Lower bounds from smaller clusters, for charges (−1, −1, −2, +3) of masses (5, 3, 1.5, 1) in a plane

Four point charges move in a continuous plane, with H = Σ pᵢ²/2mᵢ + Σᵢ<ⱼ qᵢqⱼ/rᵢⱼ and ħ = 1. Particles 1 to 4 have charges −1, −1, −2, +3 and masses 5, 3, 1.5, 1. E is the bottom of the spectrum, at zero total momentum. Labels such as 14 name groups of particles. Bound E by splitting H.

Bounds are rounded outwards (lower ones down, upper ones up), with each ν in the sums over pairs rounded down. Gaps, and percentages of them, come from the printed numbers.

If H is split into pieces, E is at least the sum of their ground energies. An attraction −g/r with kinetic energy νk²/2, where the momentum k is conjugate to the separation, has the ground energy −2g²/ν. An isolated pair has ν = 1/mᵢ + 1/mⱼ:
attracting pairs | g | ν | energy alone
14 | 3 | 1.2 | −15
24 | 3 | 4/3 | −13.5
34 | 6 | 5/3 | −43.2

Drop the repulsions (12, 13, 23) and divide each particle's kinetic energy equally among its attractions. Rounded down, the pairs get ν₁₄ = 8/15; ν₂₄ = 2/3; ν₃₄ = 1, so E ≥ −2[9/(8/15) + 9/(2/3) + 36/1] = −132.75. Better, particle 4 gives 0.35 to 14, 0.22 to 24 and 0.43 to 34. Then ν₁₄ = 0.55; ν₂₄ = 0.5533; ν₃₄ = 1.096, and E ≥ −2[9/0.55 + 9/0.5533 + 36/1.096] ≥ −130.96.

At zero total momentum p₁ can be eliminated, and any combination Σcₙpₙ with cⱼ − cᵢ = 1 (and c₁ = 0) is conjugate to the separation of i and j. A semidefinite program picks
k₁₄ = 0.51p₂ + 0.647p₃ + p₄, ν₁₄ = 0.805
k₂₄ = −0.602p₂ + 0.114p₃ + 0.398p₄, ν₂₄ = 0.893
k₃₄ = 0.005p₂ − 0.589p₃ + 0.411p₄, ν₃₄ = 1.493
To three decimals, Σνk² is 0.533p₂² + 0.867p₃² + 1.199p₄² + 0.4p₂·p₃ + 0.399p₂·p₄ + 0.4p₃·p₄, and twice the kinetic energy is 0.533p₂² + 0.867p₃² + 1.2p₄² + 0.4p₂·p₃ + 0.4p₂·p₄ + 0.4p₃·p₄. Unrounded, the latter minus the former is positive semidefinite. So E ≥ −2[9/0.805 + 9/0.893 + 36/1.493] ≥ −90.75.

A triple can also keep part of a repulsion. Each takes a positive part of the kinetic form, which fixes its three ν (rounded here, with their shares of the isolated values; the rest of each is spent in triples that lack that pair). Its energy is at least inf (hφ)/φ for its Hamiltonian h and any φ > 0 (Barta). Here log φ is a polynomial of 255 terms in compactified distances, and Bernstein expansions verify the infimum. With optimized shares:
124: potential −0.96/r₁₄ − 1.02/r₂₄ + 1/r₁₂, with ν₁₄ = 0.3884 (32%), ν₂₄ = 0.4663 (35%), ν₁₂ = 0.1130 (21%). Its pair 14 alone would have −4.746, and the triple is above −5.540.
134: potential −2.04/r₁₄ − 3.36/r₃₄ + 2/r₁₃, with ν₁₄ = 0.6744 (56%), ν₃₄ = 0.9300 (56%), ν₁₃ = 0.3298 (38%). Its pair 34 alone would have −24.28, and the triple is above −25.714.
234: potential −1.98/r₂₄ − 2.64/r₃₄ + 2/r₂₃, with ν₂₄ = 0.6767 (51%), ν₃₄ = 0.7261 (44%), ν₂₃ = 0.3217 (32%). Its pair 34 alone would have −19.20, and the triple is above −20.093.
So E ≥ −5.540 − 25.714 − 20.093 ≥ −51.35.

From above, 200 correlated Gaussians give E ≤ −48.61, in ball arithmetic. Relative to that energy:
pieces | E ≥ | gap | seconds
pairs, equal shares | −132.75 | 173% | –
pairs, tuned shares | −130.96 | 169% | –
pairs, mixed momenta | −90.75 | 87% | 0.03
triples | −51.35 | 5.6% | 190
Thus −51.35 ≤ E ≤ −48.61, from the row for triples. Triples close 93% of the gap that pairs leave.

The rest is uncertified. The triples' own trial energies add up to −50.79, so up to about 20% of their gap comes from bounding them, and the rest from the splitting. With the repulsions dropped, the best triples would give about −88.0. In the Gaussian state the repulsion is 2.93 (12), 10.6 (13) and 7.50 (23), or 50% of the pairs' gap of 42.14. Each triple's mean in that state exceeds its bound. The last column is the loss, relative to |E|, of the best splitting without that triple and its copies.
triple | mean | excess, over all copies | loss without it
124 | −4.818 | 0.722 | 9.1%
134 | −24.770 | 0.944 | 32%
234 | −19.024 | 1.069 | 27%

The relaxations' optimal ⟨1/r⟩, beside the Gaussian state's:
pairs | coupling | pairs' optimum | triples' optimum | Gaussians
12 | +1 | dropped | 3.1 | 2.93
13 | +2 | dropped | 4.9 | 5.28
14 | −3 | 14.9 | 7.9 | 7.16
23 | +2 | dropped | 4.0 | 3.75
24 | −3 | 13.4 | 6.4 | 4.78
34 | −6 | 16.1 | 13 | 13.7